Keeping one direction of a positive remainder for a quadratic-plus-quartic potential in four dimensions

(a) A particle in four dimensions has H = −∇² + V with V = 4r⁴ − r²/2 (ħ²/2m = 1). E₀ is its lowest energy with angular momentum ℓ = 1. Compare V with a solvable potential, then improve that bound by the Cauchy–Schwarz inequality.
(b) As in (a), with V = 4r⁴ − 4r².
(c) As in (a), with V = 4r⁴ − 9r².

Bounds are rounded outwards (lower ones down, upper ones up). Percentages come from the rounded numbers as printed.

(a) Writing ψ = rYf(r), with Y a spherical harmonic, makes f a radial function in 6 dimensions, with ∇²f = f″ + 5f′/r and weight r⁵.

With the harmonic potential V₀ = 100r²/9, H₀ has levels eₙ = (10/3)(4n + 6). It has φ = e^(−5r²/3) at energy e₀ = 20 and a gap Δ = 40/3 above it. The remainder P = V − V₀ + 17/2 is nonnegative,
  V − V₀ + 17/2 = 4r⁴ − 209r²/18 + 17/2 = 4(r² − 209/144)² + 383/5184 ≥ 0
and dropping it gives E₀ ≥ 20 − 17/2 = 23/2.

Keep instead P ≥ |Pφ⟩⟨Pφ|/⟨P⟩ and H₀ ≥ e₀ + Δ(1 − |φ⟩⟨φ|). Their sum exceeds e₀ by at least the lower eigenvalue δ of a 2 × 2 matrix on the span of φ and Pφ, with trace Δ + ⟨P²⟩/⟨P⟩ and determinant Δ⟨P⟩. Averaging over the normalized φ², ⟨rⁿ⁺²⟩/⟨rⁿ⟩ = 3(n + 6)/20, so ⟨r²⟩ = 9/10, ⟨r⁴⟩ = 27/25, ⟨r⁶⟩ = 81/50 and ⟨r⁸⟩ = 729/250. Then
  ⟨P⟩ = ⟨4r⁴ − 209r²/18 + 17/2⟩ = 108/25 − 209/20 + 17/2 = 237/100
  ⟨P²⟩ = ⟨16r⁸ − 836r⁶/9 + 65713r⁴/324 − 3553r²/18 + 289/4⟩ = 5832/125 − 3762/25 + 65713/300 − 3553/20 + 289/4 = 14729/1500
  trace = 40/3 + (14729/1500)/(237/100) = 62129/3555 and determinant = 158/5
so E₀ ≥ 23/2 + δ = 23/2 + 62129/7110 − √((62129/7110)² − 158/5) > 13.548. From above, φ itself gives E₀ ≤ 23/2 + 237/100 = 1387/100 = 13.87.

Take f = (1 + r²)φ with φ = e^(−2r²), so that f′/φ = −4r³ − 2r. Averaging over the normalized φ², ⟨rⁿ⁺²⟩/⟨rⁿ⟩ = (n + 6)/8, so ⟨r²⟩ = 3/4, ⟨r⁴⟩ = 3/4, ⟨r⁶⟩ = 15/16 and ⟨r⁸⟩ = 45/32. Then
  norm = ⟨r⁴ + 2r² + 1⟩ = 3/4 + 3/2 + 1 = 13/4
  kinetic = ⟨16r⁶ + 16r⁴ + 4r²⟩ = 15 + 12 + 3 = 30
  potential = ⟨4r⁸ + 15r⁶/2 + 3r⁴ − r²/2⟩ = 45/8 + 225/32 + 9/4 − 3/8 = 465/32
and E₀ ≤ (30 + 465/32)/(13/4) = 1425/104 < 13.702.

So 13.548 ≤ E₀ ≤ 13.702, a gap of 1.1% of the height above the bottom of the well (13.7). Numerically (uncertified) E₀ ≈ 13.6872. On the same scale the lower bounds 11.500 and 13.548 miss it by 16% and 1.0%, and the upper bounds 13.870 and 13.702 by 1.3% and 0.11%. The projection recovers 94% of what dropping P lost.

(b) With the harmonic potential V₀ = 9r², H₀ has levels eₙ = 3(4n + 6). It has φ = e^(−3r²/2) at energy e₀ = 18 and a gap Δ = 12 above it. The remainder P = V − V₀ + 53/5 is nonnegative,
  V − V₀ + 53/5 = 4r⁴ − 13r² + 53/5 = 4(r² − 13/8)² + 3/80 ≥ 0
and dropping it gives E₀ ≥ 18 − 53/5 = 37/5.

Averaging over the normalized φ², ⟨rⁿ⁺²⟩/⟨rⁿ⟩ = (n + 6)/6, so ⟨r²⟩ = 1, ⟨r⁴⟩ = 4/3, ⟨r⁶⟩ = 20/9 and ⟨r⁸⟩ = 40/9. Then
  ⟨P⟩ = ⟨4r⁴ − 13r² + 53/5⟩ = 16/3 − 13 + 53/5 = 44/15
  ⟨P²⟩ = ⟨16r⁸ − 104r⁶ + 1269r⁴/5 − 1378r²/5 + 2809/25⟩ = 640/9 − 2080/9 + 1692/5 − 1378/5 + 2809/25 = 379/25
  trace = 12 + (379/25)/(44/15) = 3777/220 and determinant = 176/5
so E₀ ≥ 37/5 + δ = 37/5 + 3777/440 − √((3777/440)² − 176/5) > 9.780. From above, φ itself gives E₀ ≤ 37/5 + 44/15 = 31/3 < 10.334.

Take f = (1 + 2r²)φ with φ = e^(−2r²), so that f′/φ = −8r³. Averaging over the normalized φ², ⟨rⁿ⁺²⟩/⟨rⁿ⟩ = (n + 6)/8, so ⟨r²⟩ = 3/4, ⟨r⁴⟩ = 3/4, ⟨r⁶⟩ = 15/16 and ⟨r⁸⟩ = 45/32. Then
  norm = ⟨4r⁴ + 4r² + 1⟩ = 3 + 3 + 1 = 7
  kinetic = ⟨64r⁶⟩ = 60
  potential = ⟨16r⁸ − 12r⁴ − 4r²⟩ = 45/2 − 9 − 3 = 21/2
and E₀ ≤ (60 + 21/2)/7 = 141/14 < 10.072.

So 9.780 ≤ E₀ ≤ 10.072, a gap of 2.7% of the height above the bottom of the well (11.0). Numerically (uncertified) E₀ ≈ 10.0205. On the same scale the lower bounds 7.400 and 9.780 miss it by 24% and 2.2%, and the upper bounds 10.334 and 10.072 by 2.9% and 0.47%. The projection recovers 91% of what dropping P lost.

(c) With the harmonic potential V₀ = 9r², H₀ has levels eₙ = 3(4n + 6). It has φ = e^(−3r²/2) at energy e₀ = 18 and a gap Δ = 12 above it. The remainder P = V − V₀ + 81/4 is nonnegative,
  V − V₀ + 81/4 = 4r⁴ − 18r² + 81/4 = 4(r² − 9/4)² ≥ 0
and dropping it gives E₀ ≥ 18 − 81/4 = −9/4.

Averaging over the normalized φ², ⟨rⁿ⁺²⟩/⟨rⁿ⟩ = (n + 6)/6, so ⟨r²⟩ = 1, ⟨r⁴⟩ = 4/3, ⟨r⁶⟩ = 20/9 and ⟨r⁸⟩ = 40/9. Then
  ⟨P⟩ = ⟨4r⁴ − 18r² + 81/4⟩ = 16/3 − 18 + 81/4 = 91/12
  ⟨P²⟩ = ⟨16r⁸ − 144r⁶ + 486r⁴ − 729r² + 6561/16⟩ = 640/9 − 320 + 648 − 729 + 6561/16 = 11545/144
  trace = 12 + (11545/144)/(91/12) = 24649/1092 and determinant = 91
so E₀ ≥ −9/4 + δ = −9/4 + 24649/2184 − √((24649/2184)² − 91) > 3.00. From above, φ itself gives E₀ ≤ −9/4 + 91/12 = 16/3 < 5.34.

Take f = (1 + 2r²)φ with φ = e^(−3r²/2), so that f′/φ = r − 6r³. With the same moments,
  norm = ⟨4r⁴ + 4r² + 1⟩ = 16/3 + 4 + 1 = 31/3
  kinetic = ⟨36r⁶ − 12r⁴ + r²⟩ = 80 − 16 + 1 = 65
  potential = ⟨16r⁸ − 20r⁶ − 32r⁴ − 9r²⟩ = 640/9 − 400/9 − 128/3 − 9 = −25
and E₀ ≤ (65 − 25)/(31/3) = 120/31 < 3.88.

So 3.00 ≤ E₀ ≤ 3.88, a gap of 10% of the height above the bottom of the well (8.80). Numerically (uncertified) E₀ ≈ 3.735. On the same scale the lower bounds −2.25 and 3.00 miss it by 68% and 8.4%, and the upper bounds 5.34 and 3.88 by 18% and 1.6%. The projection recovers 88% of what dropping P lost.